Electrons at fillings 1/4, 2/5 and 4/5 of graphene's N = 2 Landau level, with Rytova–Keldysh screening

Spin-polarized electrons on the infinite plane are confined to graphene's N = 2 Landau level, with ν particles per flux quantum. Lengths are in magnetic lengths ℓ, and energies in e²/ℓ. The sheet is polarizable, with screening length 1.5. The pair potential is v(r) = ∫₀^∞ exp(−z) dz/√(r² + 2.25z²), with transform v̂(k) = 2π/(k(1 + 1.5k)). The level's form factor is F = 1 − (3/4)x + (1/16)x², with x = k². We bound ε, the least interaction energy per particle less the uniform mean field, in this projected model.

Bounds are rounded outwards: lower ones and their terms down, and upper ones (the trial states' energies) up. Gaps and percentages come from the printed numbers.

The guiding centres Rⱼ have a structure factor s = ⟨|Σⱼ exp(ik·Rⱼ)|²⟩/N ≥ 0, averaged over angles and without the mean density's peak. Write x = k² and [f] = ∫s f exp(−x/2) dx. A particle has on average aₘ = 2ν − 2(−1)ᵐ + [Lₘ] ≥ 0 partners of relative angular momentum m, with Laguerre's Lₘ(x). The statistics make aₘ = 0 for even m. Pairs of holes can't be negative in number either, so aₘ ≥ 8 − 4/ν for odd m. With U = (1 − (3/4)x + (1/16)x²)² v̂/(4π), ε = ε₀ + [U]/2, where ε₀ = −½∫U exp(−x/2) dx = −0.215733, rounded down. Since s ≥ 0, any W ≤ U has [W] ≤ [U]. A certificate is a W whose moment the constraints bound from below. Interval arithmetic proves each inequality for all x > 0.

Those are the pair constraints. For three-fermion operators O, ⟨O†O + OO†⟩ ≥ 0 gives matrix conditions on the same unknowns. T2 is for a pair with odd m and a hole with angular momentum j about it, up to some m + j. Its diagonal is aₘ/4 + [ψ] ≥ 1, where ψ = 2(i!/(i + l)!) xˡ Lᵢ⁽ˡ⁾(x)² exp(−x/2), i = min(m, j) and l = |m − j|. T1 is for three particles, up to some total angular momentum, and starts with 3a₁ + a₃ ≥ 16 − 16/(3ν).

ν = 1/4.
W = 0.0168L₀ + 0.0104L₂ + 0.0102L₃ + 0.0054L₄ + 0.0013L₅ = 0.0441 − 0.0795x + 0.0864x²/2 − 0.0448x³/6 + 0.0119x⁴/24 − 0.0013x⁵/120 ≤ U

x | 0.5 | 1 | 1.7 | 4 | 6.2 | 10 | 14.6
U | 0.1408 | 0.0195 | 0.0012 | 0.0625 | 0.0660 | 0.0017 | 0.2211
W | 0.0142 | 0.0008 | 0.0011 | 0.0553 | 0.0657 | −0.0226 | 0.1973

So [W] = 0.0422 − 0.0882ν + 0.0102a₃ + 0.0013a₅, and ε ≥ −0.21574 + 0.01007 = −0.20567.

ν = 2/5.
W = 0.0145L₀ + 0.0092L₂ + 0.0084L₃ + 0.0042L₄ + 0.0008L₅ = 0.0371 − 0.0644x + 0.0676x²/2 − 0.0332x³/6 + 0.0082x⁴/24 − 0.0008x⁵/120 ≤ U

x | 0.5 | 1 | 1.6 | 4 | 7.5 | 10 | 17.2
U | 0.1408 | 0.0195 | 0.0002 | 0.0625 | 0.0440 | 0.0017 | 0.7251
W | 0.0127 | 0.0013 | 0.0001 | 0.0468 | 0.0438 | −0.0102 | 0.6401

So [W] = 0.0374 − 0.0742ν + 0.0084a₃ + 0.0008a₅, and ε ≥ −0.21574 + 0.00386 = −0.21188.

ν = 4/5.
W = 0.0289L₀ + 0.0084L₁ + 0.0156L₂ + 0.0135L₃ + 0.0071L₄ + 0.002L₅ = 0.0755 − 0.1185x + 0.1187x²/2 − 0.0619x³/6 + 0.0171x⁴/24 − 0.002x⁵/120 ≤ U

x | 0.5 | 1 | 1.5 | 2 | 4 | 5.7 | 10 | 13.8
U | 0.1408 | 0.0195 | 0.00004 | 0.0071 | 0.0625 | 0.0708 | 0.0017 | 0.1334
W | 0.0298 | 0.0067 | −0.0001 | 0.0042 | 0.0562 | 0.0696 | −0.0328 | 0.1289

So [W] = 0.0063 + 0.0084(a₁ − 3) + 0.0135(a₃ − 3) + 0.002(a₅ − 3), and ε ≥ −0.215733 + 0.003150 = −0.212583.

Upper bounds come from Hartree–Fock states. Uniform occupation gives νε₀, and each density wave adds its direct energy less its exchange.

State | ν = 1/4 | ν = 2/5 | ν = 4/5
uniform occupation | −0.0539 | −0.0862 | −0.17258
stripes | −0.1746 (period 5.7) | −0.1884 (period 5.6) | −0.20366 (period 5.9)
triangular Wigner crystal | −0.1883 | −0.1864 | −0.20881 (of holes)
triangular crystal of 2-particle bubbles | −0.1829 | −0.1944 | −0.20419 (of holes)
triangular crystal of 3-particle bubbles | −0.1559 | −0.1899 | −0.19451 (of holes)
triangular crystal of 4-particle bubbles | −0.1228 | −0.1786 | –

Optimized lower bounds follow, first from the pair constraints up to a given m, and last with one group of them left out.

Constraints | ν = 1/4 | ν = 2/5 | ν = 4/5 | Time
s ≥ 0 alone | −0.2158 | −0.2158 | −0.21574 | –
m ≤ 1 | −0.2158 | −0.2158 | −0.21574 | 0.06 s
m ≤ 3 | −0.2122 | −0.2146 | −0.21460 | 0.1 s
m ≤ 5 | −0.2055 | −0.2117 | −0.21252 | 0.1 s
m ≤ 7 | −0.2054 | −0.2114 | −0.21224 | 0.1 s
m ≤ 11 | −0.2053 | −0.2113 | −0.21223 | 0.09 s
m ≤ 15 | −0.2052 | −0.2112 | −0.21219 | 0.2 s
m ≤ 19 | −0.2051 | −0.2111 | −0.21215 | 0.2 s
pairs and T1 to 15 | −0.2051 | −0.2100 | −0.21215 | 0.3 s
pairs and T2 to 4 | −0.2051 | −0.2110 | −0.21215 | 0.2 s
pairs and T2 to 10 | −0.2041 | −0.2081 | −0.21207 | 0.8 s
pairs and T1 to 15 and T2 to 16 | −0.2022 | −0.2069 | −0.21179 | 1.5 s
m ≤ 19 without the statistics' zeros | −0.2052 | −0.2117 | −0.21219 | –
m ≤ 19 without aₘ ≥ 0 | −0.2155 | −0.2155 | −0.21215 | –
m ≤ 19 without hole pairs | – | – | −0.21565 | –

With gaps relative to the best trial state's gain over uniform occupation:
At ν = 1/4, −0.2022 ≤ ε ≤ −0.1883 (10%); T1 and T2 close 17% of the gap that pairs leave.
At ν = 2/5, −0.2069 ≤ ε ≤ −0.1944 (12%); T1 and T2 close 25% of the gap that pairs leave.
At ν = 4/5, −0.21179 ≤ ε ≤ −0.20881 (8.2%); T1 and T2 close 11% of the gap that pairs leave.

The first amplitudes at the relaxations' optima are uncertified, and 0 means under 0.0005.

m | 1 | 3 | 5 | 7
pseudopotential Vₘ | 0.317 | 0.266 | 0.215 | 0.183
ν = 1/4: aₘ with pair constraints | 0.11 | 0 | 0 | 5.48
with T1 and T2 | 0.32 | 0 | 0.83 | 1.23
in the best trial state | 0.06 | 0.54 | 1.42 | 1.78
ν = 2/5: aₘ with pair constraints | 1.28 | 0 | 0.96 | 5.17
with T1 and T2 | 1.25 | 0.16 | 2.22 | 1.51
in the best trial state | 1.14 | 0.86 | 1.68 | 2.07
ν = 4/5: aₘ with pair constraints | 3.00 | 3.00 | 3.00 | 3.21
with T1 and T2 | 3.00 | 3.00 | 3.08 | 3.28
in the best trial state | 3.00 | 3.04 | 3.18 | 3.35